Onsager's bound for Th¹¹⁺

In atomic units and in the continuum, 79 electrons around a fixed charge 90 have H = Σ (pᵢ²/2 − 90/rᵢ) + Σ 1/rᵢⱼ, with 3081 pairs. Bound the lowest energy E.

Final and intermediate bounds are rounded outwards (lower ones down, upper ones up), with their coefficients rounded in the safe direction. Gaps and percentages come from the printed numbers.

1. Bare shells. The repulsion is positive and can be dropped. The levels −4050/n², with 2n² places each, fill as 2, 8, 18, 32, 19, so E ≥ −4050·(2 + 8/4 + 18/9 + 32/16 + 19/25) ≥ −35480.

2. Screened shells. Let v = δ/(e^(δr) − 1). Lowering the centrifugal 1/r² to v² + δv makes −90v solvable (Eckart), with levels −(90/n − nδ/2)²/2 for all ℓ < n. Once n²δ ≥ 180 a level counts as 0, which is higher. Their filled sum is at least
S = −(90 − δ/2)² − 4(45 − δ)² − 9(30 − 3δ/2)² − 16(45/2 − 2δ)² = −32400 + 2700δ − 177δ²/2, if δ ≥ 7.2, which unbinds n = 5 and leaves 19 of the 79 at zero energy.
A cloud with potential Q(1/r − v) turns p²/2 − 90/r into Q/90 of the screened operator plus 1 − Q/90 of the bare one, and each is filled separately.

3. Onsager's inequality. The kernel (1 − e^(−μr))/r < 1/r is positive definite, and completing its square about a potential u(r)/r with u(0) = 0 gives Σ 1/rᵢⱼ ≥ Σ u(rᵢ)/rᵢ − ½∫(u′² + u″²/μ²)dr − 79μ/2. For u = Q(1 − rv) the integral term is Q²(δ + δ³/(5μ²))(15 − π²)/36, and (15 − π²)/36 < 1/7. The best μ/δ is near (4Q²/2765)^(1/3). Here and below, the rows show the best Q from a scan of integers, and a few others.
Q = 39, μ = 1.3δ: E ≥ (13/30)S − (17/30)·35480 − (1521/7 + 1521/(35·1.3²) + 79·1.3/2)δ ≥ −34150 + 875.6δ − 38.35δ², at least −29160 for δ = 11.
Q = 59, μ = 1.7δ: E ≥ (59/90)S − (31/90)·35480 − (3481/7 + 3481/(35·1.7²) + 79·1.7/2)δ ≥ −33470 + 1171δ − 58.02δ², at least −27570 for δ = 10.
Q = 79, μ = 2.1δ: E ≥ (79/90)S − (11/90)·35480 − (6241/7 + 6241/(35·2.1²) + 79·2.1/2)δ ≥ −32780 + 1355δ − 77.69δ², at least −26880 for δ = 8.7.
Q = 88, μ = 2.2δ: E ≥ (44/45)S − (1/45)·35480 − (7744/7 + 7744/(35·2.2²) + 79·2.2/2)δ ≥ −32470 + 1401δ − 86.54δ², at least −26800 for δ = 8.1.

4. A trial state. For this bound, take the filling 1s² 2p⁶ 2s² 3d¹⁰ 3s² 3p⁶ 4f¹⁴ 4s² 4p⁶ 4d¹⁰ 5g¹⁸ 5s¹, which needn't be the atom's own. Average over determinants and drop exchange. By Newton's theorem each pair repels by at most ⟨1/r⟩ of its later member, so each subshell sees a point charge Z* and can be hydrogenic. Within a nodeless one there is a further factor 1 − C(4n, 2n)/16ⁿ, at most 5/8 for 1s, 0.73 for 2p, 0.78 for 3d, 0.81 for 4f and 0.83 for 5g. Some combination of hydrogenic 1s, 2s, 3s, 4s and 5s is orthogonal to the 1s, 2s, 3s and 4s already chosen, and serves as 5s with energy at most −Z*²/50; likewise for 2s, 3s, 3p, 4s, 4p and 4d.
1s²: Z* = 90 − 5/16 = 89.6875, energy −2·89.6875²/2 ≤ −8043
2p⁶: Z* = 90 − 2 − 2.5·0.73 = 86.175, energy −6·86.175²/8 ≤ −5569
2s²: Z* = 90 − 8 − 0.5 = 81.5, energy −2·81.5²/8 ≤ −1660
3d¹⁰: Z* = 90 − 10 − 4.5·0.78 = 76.49, energy −10·76.49²/18 ≤ −3250
3s²: Z* = 90 − 20 − 0.5 = 69.5, energy −2·69.5²/18 ≤ −536
3p⁶: Z* = 90 − 22 − 2.5 = 65.5, energy −6·65.5²/18 ≤ −1430
4f¹⁴: Z* = 90 − 28 − 6.5·0.81 = 56.735, energy −14·56.735²/32 ≤ −1408
4s²: Z* = 90 − 42 − 0.5 = 47.5, energy −2·47.5²/32 ≤ −141
4p⁶: Z* = 90 − 44 − 2.5 = 43.5, energy −6·43.5²/32 ≤ −354
4d¹⁰: Z* = 90 − 50 − 4.5 = 35.5, energy −10·35.5²/32 ≤ −393
5g¹⁸: Z* = 90 − 60 − 8.5·0.83 = 22.945, energy −18·22.945²/50 ≤ −189
5s¹: Z* = 90 − 78 = 12, energy −12²/50 ≤ −2.8
The sum is −22975.8, and rounding up, E ≤ −22970.

Result: −26800 ≤ E ≤ −22970. Relative to the trial state's total binding, 22970, the gaps are 54.5% (no repulsion) and 16.7% (Onsager). Screening with Q = 88 closes 69.4% of the first gap.

Uncertified slack: at Q = 88 and δ = 8.1 the true one-particle levels are 1s² −3702, 2s² −688, 2p⁶ −683, 3s² −166, 3p⁶ −161, 3d¹⁰ −151, 4s² −25, 4p⁶ −21, 4d¹⁰ −13, 5s² −0.95, 5p⁶ −0.50, 6s² −0.33, 5d¹⁰ −0.22, 6p⁶ −0.22, 7s² −0.17, 6d⁵ −0.13. They sum to about −16002, against (44/45)S − (1/45)·35480 ≈ −16762, so step 2 loses 760. A numerical mean field with exchange gives −24332, which is 1362 below the trial bound. That leaves 1708 of the gap 3830 to Onsager's step and that estimate's own error.

Rescaling step 1 shows that a state with kinetic energy T has a nuclear attraction of at most 2√(35480T). In the state of energy E, T = −E ≥ 22970 by the virial theorem, and the repulsion is the attraction less 2T. That falls with T here, so ⟨Σ 1/rᵢⱼ⟩ ≤ 2√(35480·22970) − 2·22970 ≤ 11200.

Second case. Onsager's bound for Cf¹⁹⁺. 79 electrons around a fixed charge 98 have H = Σ (pᵢ²/2 − 98/rᵢ) + Σ 1/rᵢⱼ, with 3081 pairs.

1. Bare shells. The levels −4802/n², with 2n² places each, fill as 2, 8, 18, 32, 19, so E ≥ −4802·(2 + 8/4 + 18/9 + 32/16 + 19/25) ≥ −42070.

2. Screened shells. Their filled sum is at least
S = −(98 − δ/2)² − 4(49 − δ)² − 9(98/3 − 3δ/2)² − 16(49/2 − 2δ)² = −38416 + 2940δ − 177δ²/2, if δ ≥ 7.84, which unbinds n = 5 and leaves 19 of the 79 at zero energy.

3. Onsager's inequality. The kernel (1 − e^(−μr))/r < 1/r is positive definite, and completing its square about a potential u(r)/r with u(0) = 0 gives Σ 1/rᵢⱼ ≥ Σ u(rᵢ)/rᵢ − ½∫(u′² + u″²/μ²)dr − 79μ/2. The best μ/δ is near (4Q²/2765)^(1/3).
Q = 39, μ = 1.3δ: E ≥ (39/98)S − (59/98)·42070 − (1521/7 + 1521/(35·1.3²) + 79·1.3/2)δ ≥ −40620 + 875.6δ − 35.22δ², at least −35190 for δ = 12.
Q = 59, μ = 1.7δ: E ≥ (59/98)S − (39/98)·42070 − (3481/7 + 3481/(35·1.7²) + 79·1.7/2)δ ≥ −39880 + 1171δ − 53.29δ², at least −33450 for δ = 11.
Q = 79, μ = 2.1δ: E ≥ (79/98)S − (19/98)·42070 − (6241/7 + 6241/(35·2.1²) + 79·2.1/2)δ ≥ −39130 + 1355δ − 71.35δ², at least −32700 for δ = 9.5.
Q = 88, μ = 2.2δ: E ≥ (44/49)S − (5/49)·42070 − (7744/7 + 7744/(35·2.2²) + 79·2.2/2)δ ≥ −38790 + 1401δ − 79.47δ², at least −32620 for δ = 8.8.

4. A trial state.
1s²: Z* = 98 − 5/16 = 97.6875, energy −2·97.6875²/2 ≤ −9542
2p⁶: Z* = 98 − 2 − 2.5·0.73 = 94.175, energy −6·94.175²/8 ≤ −6651
2s²: Z* = 98 − 8 − 0.5 = 89.5, energy −2·89.5²/8 ≤ −2002
3d¹⁰: Z* = 98 − 10 − 4.5·0.78 = 84.49, energy −10·84.49²/18 ≤ −3965
3s²: Z* = 98 − 20 − 0.5 = 77.5, energy −2·77.5²/18 ≤ −667
3p⁶: Z* = 98 − 22 − 2.5 = 73.5, energy −6·73.5²/18 ≤ −1800
4f¹⁴: Z* = 98 − 28 − 6.5·0.81 = 64.735, energy −14·64.735²/32 ≤ −1833
4s²: Z* = 98 − 42 − 0.5 = 55.5, energy −2·55.5²/32 ≤ −192
4p⁶: Z* = 98 − 44 − 2.5 = 51.5, energy −6·51.5²/32 ≤ −497
4d¹⁰: Z* = 98 − 50 − 4.5 = 43.5, energy −10·43.5²/32 ≤ −591
5g¹⁸: Z* = 98 − 60 − 8.5·0.83 = 30.945, energy −18·30.945²/50 ≤ −344
5s¹: Z* = 98 − 78 = 20, energy −20²/50 = −8
The sum is −28092, and rounding up, E ≤ −28090.

Result: −32620 ≤ E ≤ −28090. Relative to the trial state's total binding, 28090, the gaps are 49.8% (no repulsion) and 16.1% (Onsager). Screening with Q = 88 closes 67.6% of the first gap.

Uncertified slack: at Q = 88 and δ = 8.8 the true one-particle levels are 1s² −4424, 2s² −848, 2p⁶ −842, 3s² −224, 3p⁶ −219, 3d¹⁰ −208, 4s² −50, 4p⁶ −46, 4d¹⁰ −37, 4f¹⁴ −23, 5s² −10, 5p⁶ −8.7, 5d¹⁰ −5.8, 6s¹ −4.7. They sum to about −20641, against (44/49)S − (5/49)·42070 ≈ −21711, so step 2 loses 1070. A numerical mean field with exchange gives −29709, which is 1619 below the trial bound. That leaves 1841 of the gap 4530 to Onsager's step and that estimate's own error.